Bounds on ground-state correlations in the Hubbard model with exchange on the zigzag ladder at n = 5/3

Spin-½ electrons move on an infinite one-dimensional lattice. The bonds are of two types:
  α (first neighbours): j–(j+1), with t = 1, J = −0.4
  β (second neighbours): j–(j+2), with t = 0.3, J = −0.04
Each site has four bonds.

  H = Σ_bonds [−t T_ij + J S_i·S_j] + Σ_sites U d_i,

with T_ij = Σ_σ (c†_iσ c_jσ + h.c.), n_i = n_i↑ + n_i↓, d_i = n_i↑ n_i↓ and S_i the spin at i. Here U = 1. There are n = 5/3 electrons per site, and e is the ground-state energy per site. What can be proved about ⟨d_0⟩ and ⟨S_0·S_2⟩ and about other local means, in any ground state averaged over the translations and point symmetries of H?

Bounds and proved ranges are rounded outwards (lower ends down, upper ends up), and a tiny safety margin can shift even round values. Percentages and ratios come from the printed numbers.

Averaging also over spin rotations changes none of the means bounded here. The state's expectation values (moments) have the given density, and obey four more kinds of constraint. Minimizing and maximizing a mean over all symmetric moments that do so is a semidefinite program, whose dual certifies the range.

Positivity: ⟨O†O⟩ ≥ 0 for every O on one bond, and for all linear combinations of the following. Operators are taken from windows: those of radius 0 to 2, counted in bonds, around the site 0 hold 1, 5 and 9 sites. The largest supplies c_i; b_i. That of radius 1 supplies S_i; {n_i, n_i²}; c_i c_i; c†_i c_j; c_i c_j; ñ_i c_j; S_i c_j; c†_i c_j c_j; S_i S_j; S_i c_l; ñ_i c_l. Here a pair i, j is a bond; l is two bonds from i; ñ_i = n_i − 1; b_iσ = (2n_i,−σ − 1)c_iσ. Adjoints and all spin components are included. Positivity is also imposed for all O on the sites 0 1 2 3. These involve 729 moments and give e ≥ 0.18661.

Energy: a ground state lies below every trial state. Uncorrelated sites, filled at random so as to minimize just the on-site terms, have energy 2/3. A Hartree–Fock state (local spins up to 0.17, a net spin of 0.17 per site) gives e ≤ 0.19361. Matrix-product states of bond dimension 16 and 40 give e ≤ 0.19350 and 0.19347, the last with Sᶻ = 1/6 per cell. So the moments' energy is held below 0.19347.

Stationarity: ⟨[H, O]⟩ = 0 for every number-conserving O. A search among O of low degree gave six independent equations with no new moments, raising the bound to 0.18662.

Stability: the state is a ground state of H − μN for some chemical potential μ, so ⟨O†[H − μN, O]⟩ ≥ 0. This is imposed for linear combinations of one-site operators from the window of radius 1. Since μ is unknown, they have to conserve N. For Hermitian O it is the sum rule ⟨[O, [H, O]]⟩ ≥ 0, and with X_ij = Σ_σ (c†_iσ c_jσ + h.c.) n_i,−σ:
  O = n_0 gives 2⟨T_01⟩ + 0.6⟨T_02⟩ ≥ 0;
  O = d_0 gives 2⟨X_01⟩ + 0.6⟨X_02⟩ ≥ 0;
  O = Sᶻ_0 gives 0.5⟨T_01⟩ + (8/15)⟨S_0·S_1⟩ + 0.15⟨T_02⟩ + (4/75)⟨S_0·S_2⟩ ≥ 0.

The table has the proved ranges as constraints are added, and then as some are weakened again.
constraints | ⟨d_0⟩ | ⟨S_0·S_2⟩ | seconds
single bonds and energy | 0.6666 to 0.8072 | −0.2501 to 0.0834 | <0.1
positivity and energy | 0.6666 to 0.6726 | −0.0032 to 0.0348 | 7
+ stationarity | 0.6666 to 0.6719 | −0.0029 to 0.0337 | 7
+ stability | 0.6666 to 0.6719 | −0.0029 to 0.0337 | 7
no energy ceiling | 0.6666 to 0.8334 | −0.1420 to 0.0834 | 5
no energy ceiling and no stability | 0.6666 to 0.8334 | −0.1420 to 0.0834 | 5
For ⟨d_0⟩, stationarity narrows the range by 12%. With no ceiling it is 31 times as wide. For ⟨S_0·S_2⟩, stationarity narrows the range by 3.7%. With no ceiling it is 6.2 times as wide.

With all constraints, and P_ij = c†_i↑ c†_i↓ c_j↓ c_j↑ + h.c., the proved ranges are these, beside uncertified values.
mean | bonds apart | proved range | best trial state | mean field
⟨d_0⟩ | 0 | 0.6666 to 0.6719 | 0.6667 | 0.6667
⟨T_01⟩ | 1 | 0.467 to 0.585 | 0.551 | 0.551
⟨T_02⟩ | 1 | −0.371 to −0.004 | −0.275 | −0.276
⟨T_03⟩ | 2 | −0.420 to 0.108 | −0.0002 | 0.000
⟨T_04⟩ | 2 | 0.059 to 0.626 | 0.137 | 0.138
⟨S_0·S_2⟩ | 1 | −0.0029 to 0.0337 | 0.0231 | 0.0230
⟨S_0·S_1⟩ | 1 | −0.001 to 0.017 | 0.009 | 0.009
⟨S_0·S_4⟩ | 2 | −0.065 to 0.039 | 0.027 | 0.027
⟨S_0·S_3⟩ | 2 | −0.032 to 0.037 | 0.027 | 0.028
⟨n_0 n_2⟩ | 1 | 2.737 to 2.803 | 2.759 | 2.759
⟨n_0 n_1⟩ | 1 | 2.685 to 2.734 | 2.705 | 2.702
⟨n_0 n_3⟩ | 2 | 2.715 to 2.817 | 2.776 | 2.778
⟨n_0 n_4⟩ | 2 | 2.673 to 2.824 | 2.773 | 2.773
⟨P_02⟩ | 1 | −0.007 to 0.011 | 0.000 | 0.000
⟨P_01⟩ | 1 | −0.004 to 0.011 | 0.000 | 0.000
⟨P_04⟩ | 2 | −0.009 to 0.011 | 0.000 | 0.000

The sign of the spin correlation is left open for ⟨S_0·S_2⟩, ⟨S_0·S_1⟩, ⟨S_0·S_4⟩ and ⟨S_0·S_3⟩. The ranges prove, for instance, ⟨n_0 n_2⟩ > ⟨n_0 n_1⟩. They exclude none of the mean-field values. The energy itself is known to 1.4% of the 0.47320 gained over the uncorrelated sites: 0.18662 ≤ e ≤ 0.19347.